Can H₇⁶⁺ as a piece of the face-centred cubic lattice hold together at any size?

Nuclei 1–7, each of charge 1, are fixed at (0,1,1), (1,0,1), (1,1,0), (1,2,1), (2,2,0), (2,3,1) and (3,2,1), in units of a/√2. An electron in ℝ³, at distances r₁, …, r₇ from them, has H = −½Δ − 1/r₁ − … − 1/r₇ in atomic units. Does its ground energy E(a), plus the nuclear repulsion, ever fall below hydrogen's −0.5? If the charges are multiplied by t, below which t* does some size fall under the scaled atom's −0.5t²?

Bounds are rounded outwards (lower ones down, upper ones up), with coefficients of −1/a² rounded up and sizes after "up to" rounded down. The gap comes from the printed bounds.

The point group Cs makes the sites within {1,6}, {2,7} and {3,5} equivalent. The repulsion is u/a with u = 11/1 + 2/1.41 + 4/1.73 + 2/2 + 2/2.24, which with exact distances is between 16.6 and 16.7. So H₇⁶⁺ can be bound only where B = a(−0.5 − E) exceeds u.

Large a. For any vector field F, ‖∇ψ + Fψ‖² ≥ 0 shows that E is above the least value of W = potential + ½div F − ½F². Take F radial, of size Z(1 − r²/(0.5a)²), within 0.5a of each nucleus Z, and zero elsewhere. There the other charges Z′, at distances xa, attract by at most Φ/a + Gr/a², with Φ = Σ Z′/x and G = Σ Z′/(x(x − 0.5)). So W ≥ −Z²/2 − Φ/a − Gr/a² + (Z²r²/2 − 2Zr)/(0.5a)². Minimizing over r leaves −Z²/2 − Φ/a − (2 + 0.25G/Z)²/(0.5a²). Outside, W is harmonic, and it jumps up on leaving a sphere, so it is no lower. With exact distances and Φ and G rounded up, E is above the least of these:
site 1: Φ = 3/1 + 1/1.73 + 1/2 + 1/2.24 ≈ 4.53 and G = 3/(1×0.5) + 1/(1.73×1.23) + 1/(2×1.5) + 1/(2.24×1.74) ≈ 7.06, giving −0.5 − 4.53/a − 28.4/a²;
site 2: Φ = 2/1 + 1/1.41 + 1/1.73 + 1/2 + 1/2.24 ≈ 4.24 and G = 2/(1×0.5) + 1/(1.41×0.914) + 1/(1.73×1.23) + 1/(2×1.5) + 1/(2.24×1.74) ≈ 5.84, giving −0.5 − 4.24/a − 24/a²;
site 3: Φ = 4/1 + 2/1.73 ≈ 5.16 and G = 4/(1×0.5) + 2/(1.73×1.23) ≈ 8.94, giving −0.5 − 5.16/a − 35.9/a²;
site 4: Φ = 4/1 + 2/1.41 ≈ 5.42 and G = 4/(1×0.5) + 2/(1.41×0.914) ≈ 9.55, giving −0.5 − 5.42/a − 38.6/a².

Small a. E rises with a (Lieb–Simon) from the united atom's −24.5, so B ≤ u up to a = 16.6/24 ≥ 0.69. Birman–Schwinger floors carry that on. They keep 2 shells of Sturmians a site, and overstate the attraction by giving all later shells the next one's strength, 1/3:
E(0.69) ≥ −7.94 covers a ≤ 16.6/7.44, so up to 2.2.
E(2.2) ≥ −4.59 covers a ≤ 16.6/4.09, so up to 4.
From 4 on, the large-a formula gives B ≤ 15.1 ≤ 16.6. So no size of this H₇⁶⁺ is bound. With 1 shell the steps only get to 2.2. It takes 2 steps with 2 shells (30 ms) and 2 steps with 3 shells (50 ms).

Charges times t, at size a/t, have t² times the energy and t³ times the repulsion, so t* = sup B/u. (Below it the cluster beats one atom and bare nuclei, though it may still break up in other ways.) The floors below use 9 shells, or where starred Neumann bracketing with a sphere around each nucleus. Between rows E rises, and a²E lies above its chord, being a minimum of functions linear in a. That gives a ceiling on B throughout the stretch from the row before. The last column, from Gaussians, is uncertified.
a | E ≥ | B ≤ | B ≤, throughout | B ≈
0.5 | −9.509 | 4.51 | 4.76 | 4.50
1 | −5.893 | 5.40 | 5.40 | 5.39
1.5 | −4.321 | 5.74 | 5.74 | 5.73
2 | −3.435 | 5.87 | 5.87 | 5.86
2.5 | −2.866 | 5.92 | 5.92 | 5.90
3 | −2.469 | 5.91 | 5.93 | 5.88
4 | −1.961 | 5.85 | 5.92 | 5.77
5 | −1.663 | 5.82 | 5.86 | 5.63
6 | −1.489 | 5.94 | 5.94 | 5.52
8 | −1.336 | 6.69 | 6.69 | 5.44
10 | −1.291 | 7.91 | 7.91 | 5.43
12 | −1.185* | 8.22 | 8.22 | 5.42
15 | −1.010* | 7.65 | 8.22 | 5.42
Beyond 15, the large-a formula gives B ≤ 8. At a = 2.5 a Sturmian trial function has E ≤ −2.846, so B reaches 5.86. The ceiling 8.22 comes from 12 ≤ a ≤ 15, where B is really about 5.42, so most of the slack there is in the floors. So 5.86/16.7 ≤ t* ≤ 8.22/16.6, or t* is in [0.350, 0.496], a gap of 42% of the lower end.